TM gap above band 3 of a centred rectangular photonic crystal of round rods, with plane group cm

Light in the plane of an infinite crystal obeys −∇²E = (2πν)² εE, for the field perpendicular to the plane, where ν is 1 over the vacuum wavelength. The cell is spanned by perpendicular vectors of lengths 1 and 0.8, with the extra translation (1/2, 1/2). With centres in fractional coordinates, ε = 12 in a disc of radius 0.09 centred at (0, 0.35); ε = 12 in discs of radius 0.06 centred at (1/4, 0) and (1/4, 1/2); and ε = 2 elsewhere. Bound max ν₃(k) and min ν₄(k) over the Brillouin zone.

Bounds, including that on |k|, are rounded outwards (lower ones down, upper ones up). So are the percentages that bound gap/midgap, which come from the printed bounds on ν.

Wave vectors are listed in the reciprocal basis, so exp(2πi G·r) is periodic for integers G = (h, j) with h + j even, and |G|² = h² + 1.5625j². The discs fill f = 2×π×0.09²/0.8 ≈ 0.06362 and 4×π×0.06²/0.8 ≈ 0.05655 of the cell. So ε has mean 3.202 and Fourier coefficients 10 × Σ f F S, where F = 2J₁(x)/x at x = 2π|G| × radius, and S is the mean of exp(−2πi G·r) over the centres. These are the first few, with each entry calculated from unrounded values:

G | G² | x | F | S | coefficient
(1, 1) | 2.5625 | 0.91, 0.60 | 0.901, 0.955 | −0.588 − 0.809i, 0 | −0.337 − 0.464i
(2, 0) | 4 | 1.13, 0.75 | 0.848, 0.931 | 1, −1 | 0.013
(0, 2) | 6.25 | 1.41, 0.94 | 0.770, 0.893 | −0.309 + 0.951i, 1 | 0.354 + 0.466i
(2, 2) | 10.25 | 1.81, 1.21 | 0.643, 0.829 | −0.309 + 0.951i, −1 | −0.595 + 0.389i
(3, 1) | 10.5625 | 1.84, 1.23 | 0.633, 0.824 | −0.588 − 0.809i, 0 | −0.237 − 0.326i
(1, 3) | 15.0625 | 2.19, 1.46 | 0.507, 0.755 | 0.951 − 0.309i, 0 | 0.307 − 0.100i
(4, 0) | 16 | 2.26, 1.51 | 0.483, 0.741 | 1, 1 | 0.727

Write [g] for a function's matrix in the kept plane waves. Ritz's method, with [ε], gives upper bounds. By Cauchy–Schwarz, multiplication by a positive g is at least the operator that is [1/g]⁻¹ on those waves and 0 on the rest. Apply that to g = c − ε, with a constant c > 12. The omitted waves then decouple and see ε = c. So replacing [ε] by c − [1/g]⁻¹ gives lower bounds, so long as each omitted wave has |k + G|² ≥ cν².

Symmetry and time reversal leave 1/4 of the zone, a quadrilateral with corners Γ = (0, 0), (1, 0), (1, 9/50) and (0, 41/50). There |k| ≤ 1.025, so c = (least omitted |G| − 1.025)²/1.06², rounded down, serves up to ν = 1.06. Where a coarse search puts the edges:

waves | next G² | c | ν₃ at (1/4, 0) | ν₄ at (1, 0) | time
17 | 15.0625 | 7.25 | ≤ 0.770, no lower bound | ≤ 0.811, no lower bound | 3 ms
41 | 36 | 22 | [0.712, 0.750] | [0.793, 0.807] | 8 ms
131 | 104 | 74.8 | [0.7406, 0.7445] | [0.8041, 0.8053] | 55 ms
349 | 281 | 220 | [0.74343, 0.74415] | [0.80491, 0.80514] | 0.7 s

With 349 waves, the symmetry points and corners have:

k | vacuum ν² | ν₃ | ν₄
Γ | 0, 41/16 (×4) | [0.740, 0.742] | [0.991, 0.993]
(1/2, 1/2) | 0.64 (×2), 2.64 (×2) | [0.739, 0.741] | [0.932, 0.934]
(1, 0) | 1 (×2), 25/16 (×2) | [0.663, 0.664] | [0.804, 0.806]
(1, 9/50) | 1.05 (×3), 2.18 | [0.623, 0.624] | [0.853, 0.855]

The quadratic form is convex in k. So on a triangle, the top Ritz value in the centre's three lowest states is greatest at a corner, and bounds ν₃ from above. Five triangles give ν₃ ≤ 0.8279:

corners | its ν there
Γ, (1/2, 9/100), (1/2, 1/2) | 0.8088, 0.7492, 0.7694
Γ, (1/2, 1/2), (0, 41/50) | 0.8279, 0.7858, 0.6520
Γ, (1, 0), (1/2, 9/100) | 0.8223, 0.6958, 0.7277
(1/2, 9/100), (1, 0), (1, 9/50) | 0.7583, 0.6782, 0.6359
(1/2, 9/100), (1, 9/50), (1/2, 1/2) | 0.7511, 0.6387, 0.7819

For ν₄, take the lower-bound form, replace it by its tangent in k at the centre, and add a large penalty, of rank three, on its own three lowest states there. The least eigenvalue is then at most ν₄², and concave in k, so it's least at a corner. Five triangles give ν₄ ≥ 0.7423, as the worst cell keeps the better bound that the same test gave on a larger cell, from which it was cut:

corners | its ν there | bound kept from a larger cell
Γ, (1/2, 9/100), (1/2, 1/2) | 0.9268, 0.9043, 0.8892 | –
Γ, (1/2, 1/2), (0, 41/50) | 0.8858, 0.8827, 0.7888 | –
Γ, (1, 0), (1/2, 9/100) | 0.9032, 0.6797, 0.9128 | 0.7423 on Γ, (1, 0), (1, 9/50)
(1/2, 9/100), (1, 0), (1, 9/50) | 0.8715, 0.7775, 0.8298 | –
(1/2, 9/100), (1, 9/50), (1/2, 1/2) | 0.8801, 0.8073, 0.8926 | –

Now bisect the worst cell repeatedly, each half keeping its parent's bound if that is better.

triangles | max ν₃ ≤ | min ν₄ ≥ | gap/midgap ≥ | time
2 + 2 | 0.8789 | 0.6327 | not proved | 0.5 s
5 + 5 | 0.8279 | 0.7423 | not proved | 1.8 s
20 + 20 | 0.7605 | 0.8020 | 5.3% | 7.6 s
80 + 80 | 0.7451 | 0.8049 | 7.7% | 29 s
240 + 80 | 0.7449 | 0.8049 | 7.7% | 42 s

So 0.7449 < ν < 0.8049 has no TM mode. Conversely ν₃ ≥ 0.7440 at (3/16, 0) and ν₄ ≤ 0.80514 at (1, 0), which encloses both edges and limits the ratio to 7.9%. Before rounding, the cutoff's uncertainty in those two levels makes up nearly all of the enclosures' combined width. Those two Ritz states hold 75% and 12% of their electric energy where ε = 12.

TE modes fill this gap: band 3 runs from below 0.668 at (1, 9/50) to above 0.987 at (1/2, 1/2).

With 143 waves and other sizes:

radius | max ν₃ | min ν₄
0.075, 0.045 | [0.837, 0.845] | [0.822, 0.824]
0.085, 0.055 | [0.766, 0.776] | [0.810, 0.812]
0.095, 0.065 | [0.714, 0.722] | [0.795, 0.798]
0.105, 0.075 | [0.675, 0.682] | [0.775, 0.779]

Raising ε anywhere lowers every frequency, so 0.776 < ν < 0.795 stays free of TM modes even if each radius errs independently by up to 0.005.